When does a star of 10 + 2 + 10 relativistic bosons with masses 1, 2 and 3 collapse?

In the 3D continuum, H = Σ √(pᵢ² + mᵢ²) − GΣ mᵢmⱼ/rᵢⱼ, with ħ = c = 1. The bosons are 10 of mass 1 (A), 2 of mass 2 (B) and 10 of mass 3 (C). Bound G*, the coupling beyond which H has no lower bound.

Final and intermediate bounds are rounded outwards (lower ones down, upper ones up), with each t rounded up. Gaps come from the printed bounds.

1. Sharing out the pairs. By Kato's inequality, √(p² + m²) ≥ |p| ≥ 2/(πr) about any point. Split each pair's attraction between its two ends, and call a particle's total its load. Then H ≥ 0 if G times every load is at most 2/π. In units of G, the strengths total 45 for AA, 4 for BB, 405 for CC, 40 for AB, 300 for AC and 120 for BC.
Split evenly, each A carries (45 + 0.5·40 + 0.5·300)/10 = 21.5, B carries (4 + 0.5·40 + 0.5·120)/2 = 42 and C carries (405 + 0.5·300 + 0.5·120)/10 = 61.5. So G* ≥ 2/(π·61.5) ≥ 0.01035.
If A takes all of AB, A takes all of AC and B takes 0.7 of BC, each A carries (45 + 40 + 300)/10 = 38.5, B carries (4 + 0.7·120)/2 = 44 and C carries (405 + 0.3·120)/10 = 44.1. So G* ≥ 2/(π·44.1) ≥ 0.01443.

2. A collapsing state. √(p² + m²) ≤ |p| + m, and e^(−ar) has ⟨|p|⟩ = 8a/(3π). Clouds from e^(−ar) and e^(−br) have ⟨1/r₁₂⟩ = ab(a² + 3ab + b²)/(a + b)³, which is 5a/8 at a = b. Put A in e^(−λr), B in e^(−3λr) and C in e^(−4λr). The kinetic energy is at most the rest mass plus 448λ/(3π). The attraction is Gλ times 45·5·1/8 + 4·5·3/8 + 405·5·4/8 + 40·3·(1² + 3·3 + 3²)/4³ + 300·4·(1² + 3·4 + 4²)/5³ + 120·3·4·(3² + 3·3·4 + 4²)/7³ ≥ 1618.2. If that wins, ⟨H⟩ → −∞ as λ grows, so G* ≤ 448/(3π·1618.2) ≤ 0.02938.

Result: 0.01443 ≤ G* ≤ 0.02938. Relative to the upper bound, 0.02938, the gaps are 64.8% (even split) and 50.9% (tuned split).

Below collapse, use √(p² + m²) ≥ t|p| + m√(1 − t²) with t ≥ πG·load/2, so that t|p| cancels each load. From above, ⟨√(p² + m²)⟩ ≤ √(⟨p²⟩ + m²). At G = 0.01, t = 0.605, 0.692, 0.693 puts the lowest energy above 10·√(1 − 0.605²) + 4·√(1 − 0.692²) + 30·√(1 − 0.693²) ≥ 32.47. Step 2's state at λ = 0.23 puts it below 10·√(0.23² + 1²) + 2·√(0.69² + 2²) + 10·√(0.92² + 3²) − 0.01·0.23·1618.2 ≤ 42.15, against the rest mass 44.

Second case. The bosons are 10 of mass 1 (A), 2 of mass 2 (B) and 10 of mass 10 (C).

1. Sharing out the pairs. In units of G, the strengths total 45 for AA, 4 for BB, 4500 for CC, 40 for AB, 1000 for AC and 400 for BC.
Split evenly, each A carries (45 + 0.5·40 + 0.5·1000)/10 = 56.5, B carries (4 + 0.5·40 + 0.5·400)/2 = 112 and C carries (4500 + 0.5·1000 + 0.5·400)/10 = 520. So G* ≥ 2/(π·520) ≥ 0.001224.
If A takes none of AB, A takes all of AC and B takes all of BC, each A carries (45 + 1000)/10 = 104.5, B carries (4 + 40 + 400)/2 = 222 and C carries (4500)/10 = 450. So G* ≥ 2/(π·450) ≥ 0.001414.

2. A collapsing state. Put A in a state so wide that only its rest mass counts, B in a state so wide that only its rest mass counts and C in e^(−λr). The kinetic energy is at most the rest mass plus 80λ/(3π). The attraction is Gλ times 4500·5·1/8 = 2812.5. If that wins, ⟨H⟩ → −∞ as λ grows, so G* ≤ 80/(3π·2812.5) ≤ 0.003019.

Result: 0.001414 ≤ G* ≤ 0.003019. Relative to the upper bound, 0.003019, the gaps are 59.5% (even split) and 53.2% (tuned split).

At G = 0.001, t = 0.165, 0.349, 0.707 puts the lowest energy above 10·√(1 − 0.165²) + 4·√(1 − 0.349²) + 100·√(1 − 0.707²) ≥ 84.33. Step 2's state at λ = 2.9 puts it below 10 + 2·2 + 10·√(2.9² + 10²) − 0.001·2.9·2812.5 ≤ 109.97, against the rest mass 114.

Third case. The bosons are 10 of mass 1 (A), 2 of mass 3 (B) and 10 of mass 4 (C).

1. Sharing out the pairs. In units of G, the strengths total 45 for AA, 9 for BB, 720 for CC, 60 for AB, 400 for AC and 240 for BC.
Split evenly, each A carries (45 + 0.5·60 + 0.5·400)/10 = 27.5, B carries (9 + 0.5·60 + 0.5·240)/2 = 79.5 and C carries (720 + 0.5·400 + 0.5·240)/10 = 104. So G* ≥ 2/(π·104) ≥ 0.00612.
If A takes all of AB, A takes all of AC and B takes 0.64 of BC, each A carries (45 + 60 + 400)/10 = 50.5, B carries (9 + 0.64·240)/2 = 81.3 and C carries (720 + 0.36·240)/10 = 80.64. So G* ≥ 2/(π·81.3) ≥ 0.00783.

2. A collapsing state. Put A in a state so wide that only its rest mass counts, B in e^(−3λr) and C in e^(−4λr). The kinetic energy is at most the rest mass plus 368λ/(3π). The attraction is Gλ times 9·5·3/8 + 720·5·4/8 + 240·3·4·(3² + 3·3·4 + 4²)/7³ ≥ 2329.0. If that wins, ⟨H⟩ → −∞ as λ grows, so G* ≤ 368/(3π·2329.0) ≤ 0.01677.

Result: 0.00783 ≤ G* ≤ 0.01677. Relative to the upper bound, 0.01677, the gaps are 63.5% (even split) and 53.3% (tuned split).

At G = 0.005, t = 0.397, 0.639, 0.634 puts the lowest energy above 10·√(1 − 0.397²) + 6·√(1 − 0.639²) + 40·√(1 − 0.634²) ≥ 44.72. Step 2's state at λ = 0.26 puts it below 10 + 2·√(0.78² + 3²) + 10·√(1.04² + 4²) − 0.005·0.26·2329.0 ≤ 54.51, against the rest mass 56.